SU(2) electrons at fillings 1/2, 3/5 and 4/3 of the n = 2 Landau level, with softened Coulomb repulsion

Electrons with two degenerate flavours on the infinite plane are confined to the n = 2 Landau level, with ν particles per flux quantum. Lengths are in magnetic lengths ℓ, and energies in e²/ℓ. The Coulomb law is softened over a length 0.5. The pair potential is v(r) = 1/√(r² + 0.25), with transform v̂(k) = 2π exp(−0.5k)/k. The level's form factor is F = 1 − x + (1/8)x², with x = k². We bound ε, the least interaction energy per particle less the uniform mean field, over all flavour states, in this projected model.

Bounds are rounded outwards: lower ones and their terms down, and upper ones (the trial states' energies) up. Gaps and percentages come from the printed numbers.

The guiding centres Rⱼ have a structure factor s = ⟨|Σⱼ exp(ik·Rⱼ)|²⟩/N ≥ 0, averaged over angles and without the mean density's peak. Write x = k² and [f] = ∫s f exp(−x/2) dx. A particle has on average aₘ = 2ν − 2(−1)ᵐ + [Lₘ] ≥ 0 partners of relative angular momentum m, with Laguerre's Lₘ(x). Swapping a pair's flavours gives −(−1)ᵐ, so the SU(2) generators' structure factor, also nonnegative, has moments [Lₘ]′ = 3 − (3/2)aₘ for even m and −3 + (1/2)aₘ for odd m. Pairs of holes can't be negative in number either, so aₘ ≥ 12 − 12/ν for odd m and 4 − 4/ν for even m. With U = (1 − x + (1/8)x²)² v̂/(4π), ε = ε₀ + [U]/2, where ε₀ = −½∫U exp(−x/2) dx = −0.259793, rounded down. Since s ≥ 0, any W ≤ U has [W] ≤ [U], and any Y ≥ 0 has [Y] ≥ 0. A certificate is a W whose moment the constraints bound from below. Interval arithmetic proves each inequality for all x > 0.

ν = 1/2.
W = 0.00896L₀ − 0.000005L₁ + 0.005515L₂ − 0.000005L₃ + 0.008355L₄ + 0.002215L₅ = 0.025035 − 0.055505x + 0.07778x²/2 − 0.055565x³/6 + 0.01943x⁴/24 − 0.002215x⁵/120 ≤ U
Y = 0.00002L₀ − 0.00001L₁ + 0.00001L₂ − 0.00001L₃ + 0.00001L₄ − 0.00001L₅ = 0.00001 + 0.00003x − 0.00006x²/2 + 0.00007x³/6 − 0.00004x⁴/24 + 0.00001x⁵/120 ≥ 0

x | 0.5 | 1.2 | 2.4 | 4 | 7.4 | 9.6 | 16.9
U | 0.1401 | 0.0001 | 0.0688 | 0.0920 | 0.0093 | 0.2923 | 6.106
W | 0.0059 | 0.0001 | 0.0132 | 0.0209 | 0.0093 | 0.2540 | 6.088
Y | 0.00002 | 0.00002 | 0.00002 | 0.0001 | 0.0002 | 0.0005 | 0.0272

So [W] − [Y]′ = 0.04104 − 0.05007ν + 0.00899a₀ + 0.00553a₂ + 0.00837a₄ + 0.00222a₅, and ε ≥ −0.25980 + 0.00800 = −0.25180.

ν = 3/5.
W = 0.00853L₀ + 0.005315L₂ + 0.00798L₄ + 0.00192L₅ = 0.023745 − 0.05215x + 0.072395x²/2 − 0.05112x³/6 + 0.01758x⁴/24 − 0.00192x⁵/120 ≤ U
Y = 0.00002L₀ + 0.00001L₂ = 0.00003 − 0.00002x + 0.00001x²/2 ≥ 0

x | 0.5 | 1.2 | 2.4 | 4 | 7.3 | 9.6 | 18.3
U | 0.1401 | 0.0001 | 0.0688 | 0.0920 | 0.0063 | 0.2923 | 8.305
W | 0.0057 | 0.00005 | 0.0123 | 0.0202 | 0.0061 | 0.2380 | 8.290
Y | 0.00002 | 0.00001 | 0.00001 | 0.00003 | 0.0002 | 0.0003 | 0.0013

So [W] − [Y]′ = 0.03972 − 0.04749ν + 0.00856a₀ + 0.00533a₂ + 0.00798a₄ + 0.00192a₅, and ε ≥ −0.25980 + 0.00561 = −0.25419.

ν = 4/3.
W = 0.00803L₀ + 0.00505L₂ + 0.00752L₄ + 0.00164L₅ = 0.02224 − 0.04838x + 0.06657x²/2 − 0.04648x³/6 + 0.01572x⁴/24 − 0.00164x⁵/120 ≤ U

x | 0.5 | 1.2 | 2.5 | 4 | 7.2 | 10 | 19.8
U | 0.1401 | 0.0001 | 0.0741 | 0.0920 | 0.0038 | 0.3985 | 11.08
W | 0.0054 | 0.0001 | 0.0125 | 0.0192 | 0.0038 | 0.3036 | 11.06

So [W] ≥ 0.00413 + 0.00803(a₀ − 1) + 0.00505(a₂ − 1) + 0.00752(a₄ − 1) + 0.00164(a₅ − 3), and ε ≥ −0.25980 + 0.00206 = −0.25774.

Upper bounds come from Hartree–Fock states with full flavours and one partly filled. Uniform occupation f of a flavour gives its particles fε₀.

State | ν = 1/2 | ν = 3/5 | ν = 4/3
uniform occupation | −0.1298 | −0.1558 | −0.2164
stripes | −0.2280 (period 6.2) | −0.2335 (period 6.2) | −0.2482 (period 6.2)
triangular Wigner crystal | −0.2172 | −0.2259 (of holes) | −0.2463
triangular crystal of 2-particle bubbles | −0.2226 | −0.2347 (of holes) | −0.2504
triangular crystal of 3-particle bubbles | −0.2285 | −0.2364 (of holes) | −0.2490
triangular crystal of 4-particle bubbles | −0.2271 | −0.2298 (of holes) | −0.2439

Optimized lower bounds follow, first from the pair constraints up to a given m, and last with one group of them left out.

Constraints | ν = 1/2 | ν = 3/5 | ν = 4/3 | Time
s ≥ 0 alone | −0.2598 | −0.2598 | −0.2598 | –
m ≤ 1 | −0.2598 | −0.2598 | −0.2598 | 0.1 s
m ≤ 3 | −0.2598 | −0.2598 | −0.2598 | 0.1 s
m ≤ 5 | −0.2517 | −0.2542 | −0.2578 | 0.1 s
m ≤ 7 | −0.2517 | −0.2542 | −0.2578 | 0.2 s
m ≤ 11 | −0.2516 | −0.2541 | −0.2578 | 0.2 s
m ≤ 15 | −0.2516 | −0.2541 | −0.2578 | 0.3 s
m ≤ 19 | −0.2516 | −0.2541 | −0.2577 | 0.4 s
m ≤ 19 without aₘ ≥ 0 | −0.2598 | −0.2598 | −0.2577 | –
m ≤ 19 without the flavour channel | −0.2516 | −0.2541 | −0.2578 | –
m ≤ 19 without hole pairs | – | – | −0.2598 | –

With gaps relative to the best trial energy:
At ν = 1/2, −0.2516 ≤ ε ≤ −0.2285 (10%); at maximal polarization, the pair constraints of the one partly filled flavour give ε ≥ −0.2514.
At ν = 3/5, −0.2541 ≤ ε ≤ −0.2364 (7.5%); at maximal polarization, the pair constraints of the one partly filled flavour give ε ≥ −0.2523.
At ν = 4/3, −0.2577 ≤ ε ≤ −0.2504 (2.9%); at maximal polarization, the pair constraints of the one partly filled flavour give ε ≥ −0.2558.

The first amplitudes at the relaxations' optima are uncertified, and 0 means under 0.0005.

m | 0 | 1 | 2 | 3 | 4 | 5 | 6 | 7
pseudopotential Vₘ | 0.428 | 0.346 | 0.327 | 0.298 | 0.280 | 0.247 | 0.222 | 0.202
ν = 1/2: aₘ with pair constraints | 0 | 2.16 | 0 | 0.67 | 0 | 0 | 0.98 | 4.45
in the best trial state | 0 | 1.71 | 0 | 1.52 | 0 | 1.71 | 0 | 2.18
ν = 3/5: aₘ with pair constraints | 0 | 2.51 | 0 | 1.46 | 0 | 0 | 2.33 | 3.41
in the best trial state | 0 | 2.36 | 0 | 1.91 | 0 | 2.00 | 0 | 2.33
ν = 4/3: aₘ with pair constraints | 1.00 | 4.37 | 1.00 | 3.99 | 1.00 | 3.00 | 2.74 | 4.06